The magnetization curve of the spin-1 XX chain

Each site n ∈ ℤ has a spin Sₙ of length 1 (ħ = 1), and

H = H₀ − h Sᶻ_total, with H₀ = Σₙ [SˣₙSˣₙ₊₁ + SʸₙSʸₙ₊₁].

Bound M, the ground state's Sᶻ per site, for h ≥ 0.

Bounds on energies, M and h are rounded outwards (lower ones down, upper ones up). Widths come from the printed bounds.

Let e(h) be the ground-state energy per site. At h = 1.2, the translates of

K = 0.16 (Sˣ₁Sˣ₂ + Sʸ₁Sʸ₂) + 0.34 (Sˣ₂Sˣ₃ + Sʸ₂Sʸ₃) + 0.34 (Sˣ₃Sˣ₄ + Sʸ₃Sʸ₄) + 0.16 (Sˣ₄Sˣ₅ + Sʸ₄Sʸ₅) − 0.08 Sᶻ₁ − 0.3 Sᶻ₂ − 0.44 Sᶻ₃ − 0.3 Sᶻ₄ − 0.08 Sᶻ₅

add up to H. The lowest sectors of K begin at −1.392 for total Sᶻ = 1 (45 states), −1.4452 for 2 (30), −1.4444 for 3 (15) and −1.376 for 4 (5). So e(1.2) ≥ −1.446.

Below, L ≤ e comes in the same way from clusters of up to seven spins, with optimized weights. These are separate certificates, which are not printed, and L(1.2) = −1.435 improves on the bound from K. A matrix-product state with ⟨H₀⟩ ≤ ε and magnetization m (both rounded safely) gives e ≤ U = ε − hm, rounded up. Reversing all spins shows that M ≥ 0 for h > 0. A ground state at h is a trial state at h′, so (h′ − h)M ≤ U(h) − L(h′), and the best h′ on each side gives the last column. A cluster certificate proves M = 1 for h > 2.001.

h | ε | m | U | L | proved M
0 | −1.1161 | 0 | −1.1161 | −1.135 | within ±0.13
0.2 | −1.1079 | 0.0822 | −1.1243 | −1.141 | 0 to 0.21
0.4 | −1.0827 | 0.1659 | −1.149 | −1.168 | 0.04 to 0.29
0.6 | −1.04 | 0.2513 | −1.1907 | −1.208 | 0.12 to 0.38
0.8 | −0.9786 | 0.3389 | −1.2497 | −1.265 | 0.20 to 0.47
1 | −0.8975 | 0.429 | −1.3265 | −1.343 | 0.30 to 0.55
1.2 | −0.7953 | 0.5218 | −1.4214 | −1.435 | 0.39 to 0.64
1.4 | −0.671 | 0.6174 | −1.5353 | −1.548 | 0.50 to 0.73
1.6 | −0.5229 | 0.7161 | −1.6686 | −1.681 | 0.60 to 0.81
1.8 | −0.3434 | 0.8216 | −1.8222 | −1.8287 | 0.70 to 0.89
2 | 0.00001 | 1 | −1.99999 | −2.00001 | 0.85 to 1
2.2 | 0 | 1 | −2.2 | −2.2 | 1

The trial magnetization rises at every step of this grid until it saturates.

At h = 1, the rows 0.8 and 1.2 give (−1.265 + 1.3265)/0.2 ≤ M ≤ (−1.3265 + 1.435)/0.2. That interval depends on the cluster as follows. The row S₁…S₅ beats the −1.446 of K on the same cluster, because K has simple weights in place of the optimal ones.

cluster | L(0.8) | L(1.2) | M(1) | width, as a part of saturation | time
S₁S₂ | −1.415 | −1.60001 | 0 to 1 | 100% | 0.03 s
S₁S₂S₃ | −1.352 | −1.485 | 0 to 0.80 | 80% | 0.05 s
S₁…S₄ | −1.299 | −1.469 | 0.13 to 0.72 | 59% | 0.09 s
S₁…S₅ | −1.28 | −1.445 | 0.23 to 0.60 | 37% | 0.2 s
S₁…S₆ | −1.274 | −1.442 | 0.26 to 0.58 | 32% | 0.8 s
up to 7 spins | −1.265 | −1.435 | 0.30 to 0.55 | 25% | 2 s

The rounded table can't prove an exactly flat plateau, but it limits how wide one can be. A state of magnetization M has ⟨H₀⟩ ≥ L + hM for every row of the first table. To be a ground state it must lie at or below every trial energy, which is possible only between the fields listed here for chosen values of M.

M | ⟨H₀⟩ ≥ | lowest h | highest h
0 | −1.135 | 0 | (−1.0827 + 1.135)/0.1659 ≤ 0.32
1/2 | −0.835 | (−0.835 + 0.9786)/(0.5 − 0.3389) ≥ 0.89 | (−0.671 + 0.835)/(0.6174 − 0.5) ≤ 1.40